Proving Temple's hypothesis for ¹Σ⁺, ³Σ⁺ and ³Π in Li₃H⁸⁺ (line, R = 1 bohr)

Two electrons move in the continuum around fixed nuclei: Li(1), Li(2), H and Li(3) lie on a line in that order, with spacing R, where R = 1. In atomic units Ĥ = h₁ + h₂ + 1/r₁₂, with h = −∇²/2 − 3/r_Li(1) − 3/r_Li(2) − 1/r_H − 3/r_Li(3). Energies omit the nuclear repulsion, 2·3/1 + 9/1 + 3/2 + 9/2 + 9/3 = 24. The point group is C∞v, of whose rotations about the z axis only multiples of 45° are used to sort the states. In each of the sectors ¹Σ⁺ (totally symmetric), ³Σ⁺ and ³Π (transforming like x), the levels are E₀ ≤ E₁ ≤ …, with each multiplet counted once. How much repulsion must a bound on E₁ keep for Temple's inequality to bound E₀?

Bounds are rounded outwards (lower ones and ρ down, upper ones up). Gaps and widths come from the printed numbers, and the gaps are rounded up.

For a normalized ψ of K symmetrized correlated Gaussians, λ = ⟨Ĥ⟩ is an upper bound and r = (Ĥ − λ)ψ is the residual. If λ < ρ ≤ E₁, then (Ĥ − E₀)(Ĥ − ρ) ≥ 0, which gives Temple's E₀ ≥ λ − ‖r‖²/(ρ − λ). Even with half its kinetic energy, h is certified to stay above −17. So with T the electrons' kinetic energy and any s > 0, Ĥ + c ≥ (T + s)/2 for c = 34 + s/2. Dividing the product by Ĥ + c discounts the residual's short wavelengths, and gives the weighted bound E₀ ≥ λ − μ(ρ + c)/(ρ − λ) for a certified μ ≥ 2⟨r|(T + s)⁻¹|r⟩. Both norms are rounded up far enough to cover the rounding of λ.

The states of h below −2.36 are counted by the eigenvalues above 1 of its Birman–Schwinger kernel. Expanding that in 2024 Sturmians, with a bound on the rest, shows that eigenvalue number 27 is at most 0.985, so there are only 26: 10×σ + 5×π + 2×δ + φ. Gaussian orbitals |i⟩ approximate those, and 2×π + 2×σ more, marked °, allow for correlation. Bounds on their residuals prove h ≥ Σ eᵢ|i⟩⟨i| − 2.36(1 − P), where P projects on all 32. These are the main ones used below, with their radius about the centre of charge, their mean inverse distance from each kind of centre (which shows where they sit) and their e:

orbital | √⟨r²⟩ | ⟨1/r_Li(1)⟩ | ⟨1/r_Li(2)⟩ | ⟨1/r_H⟩ | ⟨1/r_Li(3)⟩ | e
1σ | 0.904 | 1.54 | 2.60 | 0.86 | 0.46 | −10.290
2σ | 1.33 | 2.06 | 1.31 | 0.92 | 0.87 | −8.405
3σ | 1.54 | 0.85 | 0.85 | 1.00 | 2.38 | −8.065
4σ | 1.20 | 0.68 | 1.15 | 1.60 | 1.16 | −5.726
1π | 1.3 | 0.84 | 1.08 | 0.76 | 0.48 | −5.411
2π | 1.7 | 0.62 | 0.67 | 0.80 | 0.74 | −4.373
6σ | 2.2 | 0.84 | 0.66 | 0.51 | 0.46 | −3.741
7σ | 2.3 | 0.52 | 0.58 | 0.64 | 0.76 | −3.534
3π | 2.0 | 0.65 | 0.67 | 0.63 | 0.62 | −3.500
5π | 2.8 | 0.43 | 0.47 | 0.53 | 0.47 | −2.608
6π° | 1.8 | 0.98 | 0.85 | 0.74 | 0.64 | −2.063

Without repulsion a configuration has its bare energy, the sum of its e. A state with an electron outside P is only known to lie above −10.290 − 2.36 = −12.650, a ceiling on every bound from these orbitals. Bazley's projection restores part of the repulsion: by Cauchy–Schwarz, 1/r₁₂ is at least the operator that is (Q r₁₂ Q)⁻¹ on a set Q of configurations and 0 elsewhere, so that replacement lowers every level. A bound is set either by an eigenvalue of the matrix inside Q or by something left outside. Q starts from the lowest two configurations. Each later step adds the lowest one outside if that holds the bound down, and otherwise the one that gains most at that step. The first few give a certificate: with their bare energies D on a diagonal and a rounded matrix M ≥ Q r₁₂ Q, completing squares in D + M⁻¹ − x leaves as many negative ones as there are eigenvalues below x. That is done with the exact M⁻¹ and shown rounded, without terms under 0.0005, and rounding M and x can leave it a little below the table's row for the same configurations. The conclusions use each table's last row, and not these short certificates. Each table also shows how far below λ the two bounds on E₀ fall with that ρ, rounded up.

¹Σ⁺ has 12·13/2 (σ⊗σ) + 7·8/2 (π⊗π) + 2·3/2 (δ⊗δ) + 1·2/2 (φ⊗φ) = 110 configurations. With K = 256 (60 s), λ = −19.032577, ‖r‖² = 0.776, s = 5, c = 36.5 and μ = 2.70×10⁻⁵.

added to Q | its bare energy | ρ set by | ρ | ρ − λ | Temple gap | weighted gap
nothing |  | 1σ 2σ | −18.695 | 0.337577 | 2.30 | 0.001425
(1σ)² | −10.290 − 10.290 = −20.580 | 1σ 2σ | −18.695 | 0.337577 | 2.30 | 0.001425
1σ 2σ | −10.290 − 8.405 = −18.695 | 1σ 3σ | −18.355 | 0.677577 | 1.15 | 0.000724
1σ 3σ | −10.290 − 8.065 = −18.355 | Q's matrix | −17.990 | 1.042577 | 0.745 | 0.000480
2σ 3σ | −8.405 − 8.065 = −16.470 | Q's matrix | −17.979 | 1.053577 | 0.737 | 0.000475
1σ 4σ | −10.290 − 5.726 = −16.016 | Q's matrix | −17.970 | 1.062577 | 0.731 | 0.000471
1σ 6σ | −10.290 − 3.741 = −14.031 | Q's matrix | −17.968 | 1.064577 | 0.729 | 0.000471
all 110 |  | Q's matrix | −17.959 | 1.073577 | 0.723 | 0.000467

Dropping the repulsion already gives ρ > λ. For the first three, with x = −17.991:

rows of M | rows of M⁻¹, to four decimals | diagonal of D + M⁻¹ − x
0.810  −0.045  −0.135 | 1.2618  0.1194  0.1238 | −1.3272
−0.045  1.051  −0.555 | 0.1194  1.1351  0.3381 | 0.4311
−0.135  −0.555  1.911 | 0.1238  0.3381  0.6302 | 0.2662

The quadratic form is about −1.327(v₁ − 0.090v₂ − 0.093v₃)² + 0.442(v₂ + 0.790v₃)² + 0.0017v₃². Outside Q nothing is below (2σ)² at −16.810, so E₁ ≥ −17.991, against the table's −17.990.

³Σ⁺ has 12·11/2 (σ⊗σ) + 7·6/2 (π⊗π) + 2·1/2 (δ⊗δ) = 88 configurations. With K = 256 (59 s), λ = −17.98821, ‖r‖² = 1.18, s = 5, c = 36.5 and μ = 5.13×10⁻⁵.

added to Q | its bare energy | ρ set by | ρ | ρ − λ | Temple gap | weighted gap
nothing |  | 1σ 3σ | −18.355 | −0.36679 | no bound | no bound
1σ 2σ | −10.290 − 8.405 = −18.695 | Q's matrix | −17.987 | 0.00121 | 976 | 0.78489
1σ 3σ | −10.290 − 8.065 = −18.355 | Q's matrix | −17.712 | 0.27621 | 4.28 | 0.00349
2σ 4σ | −8.405 − 5.726 = −14.131 | Q's matrix | −17.698 | 0.29021 | 4.07 | 0.00333
1σ 4σ | −10.290 − 5.726 = −16.016 | Q's matrix | −17.692 | 0.29621 | 3.99 | 0.00326
1σ 6σ | −10.290 − 3.741 = −14.031 | Q's matrix | −17.688 | 0.30021 | 3.94 | 0.00322
1σ 7σ | −10.290 − 3.534 = −13.824 | Q's matrix | −17.685 | 0.30321 | 3.90 | 0.00319
all 88 |  | Q's matrix | −17.656 | 0.33221 | 3.56 | 0.00291

In this order it takes one configuration to lift ρ above λ. For the first three, with x = −17.699:

rows of M | rows of M⁻¹, to four decimals | diagonal of D + M⁻¹ − x
1.413  −0.411  −0.168 | 0.7658  0.1650  0.0852 | −0.2302
−0.411  1.983  −0.146 | 0.1650  0.5429  0.0597 | −0.1131
−0.168  −0.146  1.792 | 0.0852  0.0597  0.5709 | 4.1389

The quadratic form is about 4.139(v₃ + 0.021v₁ + 0.014v₂)² − 0.232(v₁ − 0.706v₂)² + 0.0017v₂². Outside Q nothing is below 2σ 3σ at −16.470, so E₁ ≥ −17.699, against the table's −17.698.

³Π has 12·7 (σ⊗π) + 7·2 (π⊗δ) + 2·1 (δ⊗φ) = 100 configurations. With K = 256 (99 s), λ = −14.83684, ‖r‖² = 0.614, s = 10, c = 39 and μ = 0.000115. This ψ also reaches ³Φ, which Bazley's bound puts above −12.650.

added to Q | its bare energy | ρ set by | ρ | ρ − λ | Temple gap | weighted gap
nothing |  | 1σ 2π | −14.663 | 0.17384 | 3.54 | 0.01610
1σ 1π | −10.290 − 5.411 = −15.701 | 1σ 2π | −14.663 | 0.17384 | 3.54 | 0.01610
1σ 2π | −10.290 − 4.373 = −14.663 | Q's matrix | −14.117 | 0.71984 | 0.853 | 0.00398
1σ 5π | −10.290 − 2.608 = −12.898 | Q's matrix | −14.106 | 0.73084 | 0.841 | 0.00392
1σ 3π | −10.290 − 3.500 = −13.790 | Q's matrix | −14.100 | 0.73684 | 0.834 | 0.00389
1σ 6π° | −10.290 − 2.063 = −12.353 | Q's matrix | −14.096 | 0.74084 | 0.829 | 0.00387
2σ 3π | −8.405 − 3.500 = −11.905 | Q's matrix | −14.091 | 0.74584 | 0.824 | 0.00385
all 100 |  | Q's matrix | −14.075 | 0.76184 | 0.806 | 0.00377

Dropping the repulsion already gives ρ > λ. For the first three, with x = −14.107:

rows of M | rows of M⁻¹, to four decimals | diagonal of D + M⁻¹ − x
1.322  −0.188  −0.049 | 0.7689  0.0812  0.0239 | −0.8251
−0.188  1.884  −0.356 | 0.0812  0.5525  0.0721 | −0.0035
−0.049  −0.356  2.782 | 0.0239  0.0721  0.3691 | 1.5781

The quadratic form is about 1.578(v₃ + 0.015v₁ + 0.046v₂)² − 0.825(v₁ − 0.097v₂)² + 0.0010v₂². Outside Q nothing is below 2σ 1π at −13.816, so E₁ ≥ −14.107, against the table's −14.106.

Below, E₀ is enclosed by λ and the smallest gap. Separate Ritz calculations bound E₁ from above. The width of E₀'s enclosure is given relative to the ionization energy (the ion's ground energy, from a separate trial function, less this level's upper bound: −10.278 + 19.032 = 8.754 for ¹Σ⁺, −10.278 + 17.988 = 7.710 for ³Σ⁺, −10.278 + 14.836 = 4.558 for ³Π).

sector | leading configurations of E₀ → E₁ (uncertified) | E₀ | width | E₁ | E₁ − E₀
¹Σ⁺ | (1σ)² (96%) → 1σ 3σ (63%) | [−19.033044, −19.032577] | 0.0053% | [−17.959, −17.930] | [1.073, 1.104]
³Σ⁺ | 1σ 2σ (60%) → 1σ 3σ (60%) | [−17.99112, −17.98821] | 0.038% | [−17.656, −17.600] | [0.332, 0.392]
³Π | 1σ 1π (97%) → 1σ 2π (95%) | [−14.84061, −14.83684] | 0.083% | [−14.075, −14.039] | [0.761, 0.802]

The second Ritz value of ψ's Gaussians, −14.032 in ³Π, is above E₁ and would be a false ρ. The lowest triplet is ³Σ⁺, as the same methods give ³Π ≥ −14.84061, ³Δ ≥ −13.234 and at least −12.650 in every other sector.